The equation of state of the spinless t–V model on the diamond chain

Spinless fermions move on an infinite one-dimensional lattice with sites A, B and C in each cell. Each cell's bonds, with the far end's cell offset in brackets, are A–B, A–C, B–A(1), C–A(1). Coordination numbers are 4 for A, and 2 for B and C.

  H = Σ_bonds [−t T_ij + V n_i n_j],

with T_ij = c†_i c_j + h.c. and n_i = c†_i c_i. Here t = 1 and V = 2. Let e(n) be the ground-state energy per site at n fermions per site. What do bounds on it prove about the chemical potential, the charge gap at n = 1/3 and phase separation?

Bounds are rounded outwards (lower ones down, upper ones up), the lines' intercepts down, trial values Φ up and the exact e(1) in the safe direction. Percentages come from the printed numbers.

Lower bounds come from Anderson's argument. In a symmetry-averaged state equivalent terms have equal means, so one cell of H − μ Σ n_i has the same mean as any cluster operator h with the same total coefficient for each type of term. That mean is at least the lowest level of h over all particle numbers. The equivalent sites are B ~ C. The coefficients are optimized on the sites A0 B0 C0 A1 B1 C1, and then on A0 B0 C0 A1 B1 C1 A2 B2 C2 A3 B3 C3 A4, there with T_ij and n_i n_j allowed on further pairs, in 2 s a point. Sites are named by position, so B1 is site B of cell 1. Upper bounds are from matrix-product states of bond dimension up to 56. The gap between the two is given relative to the energy that the upper bound gains over uncorrelated sites, filled at random.

At n = 1/3, with sites numbered from 1 as listed, the coefficients on six sites, at μ = 0.82, round to
  h = −0.9(T_12 + T_13)/2 − 2.09(T_24 + T_34)/2 − 1.01(T_45 + T_46)/2 + 2.1(n_1 n_2 + n_1 n_3)/2 + 3.17(n_2 n_4 + n_3 n_4)/2 + 2.73(n_4 n_5 + n_4 n_6)/2 − 0.04 n_1 − 0.78 n_4 − 1.26(n_2 + n_3)/2 − 0.38(n_5 + n_6)/2.
With 0, 1, 2, … fermions the lowest levels are about 0.00, −2.389, −2.386, −2.376, −2.386, −0.28, 5.54. The proved minimum gives e ≥ [−2.3888 + 0.82]/3 ≥ −0.5230. A separate certificate, not shown, has less rounded coefficients, and its own minimum over all particle numbers gives −0.5223.

The table's other lower bounds, including all those on 13 sites, come from separate certificates that are not shown. Unless stated otherwise, what follows uses the better lower bound in each row. Each certificate holds at every density, as a line of slope μ below e(n).
n | lower bound, 6 sites | lower bound, 13 sites | upper bound | uncorrelated sites | gap | the better bound's line
1/9 | −0.3143 | −0.3027 | −0.2979 | 0.0329 | 1.5% | −0.033 − 2.428n
1/6 | −0.4715 | −0.4221 | −0.4132 | 0.0741 | 1.8% | −0.137 − 1.711n
1/3 | −0.5223 | −0.4677 | −0.4216 | 0.2963 | 6.4% | −0.7291 + 0.784n
1/2 | −0.3735 | −0.3351 | −0.3095 | 0.6667 | 2.6% | −0.7406 + 0.811n
2/3 | −0.2088 | −0.1972 | −0.1971 | 1.1852 | 0.0072% | −3.1099 + 4.369n
7/9 | 0.6415 | 0.6619 | 0.6667 | 1.6132 | 0.51% | −5.614 + 8.069n
5/6 | 1.0893 | 1.1286 | 1.1336 | 1.8519 | 0.70% | −6.0923 + 8.665n
Exactly, e(0) = 0 and e(1) = 8/3.

Since e is convex, its slopes on either side of n lie between those of any chords to a lower and a higher density. The best chords give:
  n = 1/9: μ ≥ (−0.3027 − 0)/(1/9) ≥ −2.73 and μ ≤ (−0.4132 + 0.3027)/(1/18) ≤ −1.98
  n = 1/6: μ ≥ (−0.4221 + 0.2979)/(1/18) ≥ −2.24 and μ ≤ (−0.4216 + 0.4221)/(1/6) ≤ 0.01
  n = 1/3: μ ≥ (−0.4677 + 0.4132)/(1/6) ≥ −0.33 and μ ≤ (−0.1971 + 0.4677)/(1/3) ≤ 0.82
  n = 1/2: μ ≥ (−0.3351 + 0.4216)/(1/6) ≥ 0.51 and μ ≤ (−0.1971 + 0.3351)/(1/6) ≤ 0.83
  n = 2/3: μ ≥ (−0.1972 + 0.3095)/(1/6) ≥ 0.67 and μ ≤ (0.6667 + 0.1972)/(1/9) ≤ 7.78
  n = 7/9: μ ≥ (0.6619 + 0.1971)/(1/9) ≥ 7.73 and μ ≤ (1.1336 − 0.6619)/(1/18) ≤ 8.50
  n = 5/6: μ ≥ (1.1286 − 0.6667)/(1/18) ≥ 8.31 and μ ≤ (2.6667 − 1.1286)/(1/6) ≤ 9.23
The charge gap at n = 1/3, the jump of the slope, is at most 0.82 + 0.33 = 1.15. Chords cannot show that it is positive.

If two densities coexist, e is linear between them. That rules out these pairs, and any that enclose them:
  0 and 1/6: mixed with weights 1/3 and 2/3, they have energy at least −0.2814, but e(1/9) ≤ −0.2979;
  1/9 and 1/3: mixed with weights 3/4 and 1/4, they have energy at least −0.3440, but e(1/6) ≤ −0.4132;
  1/6 and 1/2: mixed with weights 1/2 and 1/2, they have energy at least −0.3786, but e(1/3) ≤ −0.4216;
  1/2 and 7/9: mixed with weights 2/5 and 3/5, they have energy at least 0.2631, but e(2/3) ≤ −0.1971;
  2/3 and 5/6: mixed with weights 1/3 and 2/3, they have energy at least 0.6866, but e(7/9) ≤ 0.6667;
  7/9 and 1: mixed with weights 3/4 and 1/4, they have energy at least 1.1630, but e(5/6) ≤ 1.1336.

At a given μ the density minimizes e − μn. A line a + sn and a trial value Φ of e − μn then require a + (s − μ)n ≤ Φ.
  At μ = 0 the state with n = 1/3 reaches −0.4216, so n ≥ (−0.4216 + 0.1370)/(−1.711) ≥ 0.16 and n ≤ (−0.4216 + 0.7291)/0.784 ≤ 0.40.
  At μ = 2 the state with n = 2/3 reaches −1.5304, so n ≥ (−1.5304 + 0.7406)/(0.811 − 2) ≥ 0.66 and n ≤ (−1.5304 + 3.1099)/(4.369 − 2) ≤ 0.67.
  At μ = 4 the state with n = 2/3 reaches −2.8637, so n ≥ (−2.8637 + 0.7406)/(0.811 − 4) ≥ 0.66 and n ≤ (−2.8637 + 3.1099)/(4.369 − 4) ≤ 0.67.
  At μ = 6.5 the state with n = 2/3 reaches −4.5304, so n ≥ (−4.5304 + 3.1099)/(4.369 − 6.5) ≥ 0.66 and n ≤ (−4.5304 + 5.6140)/(8.069 − 6.5) ≤ 0.70.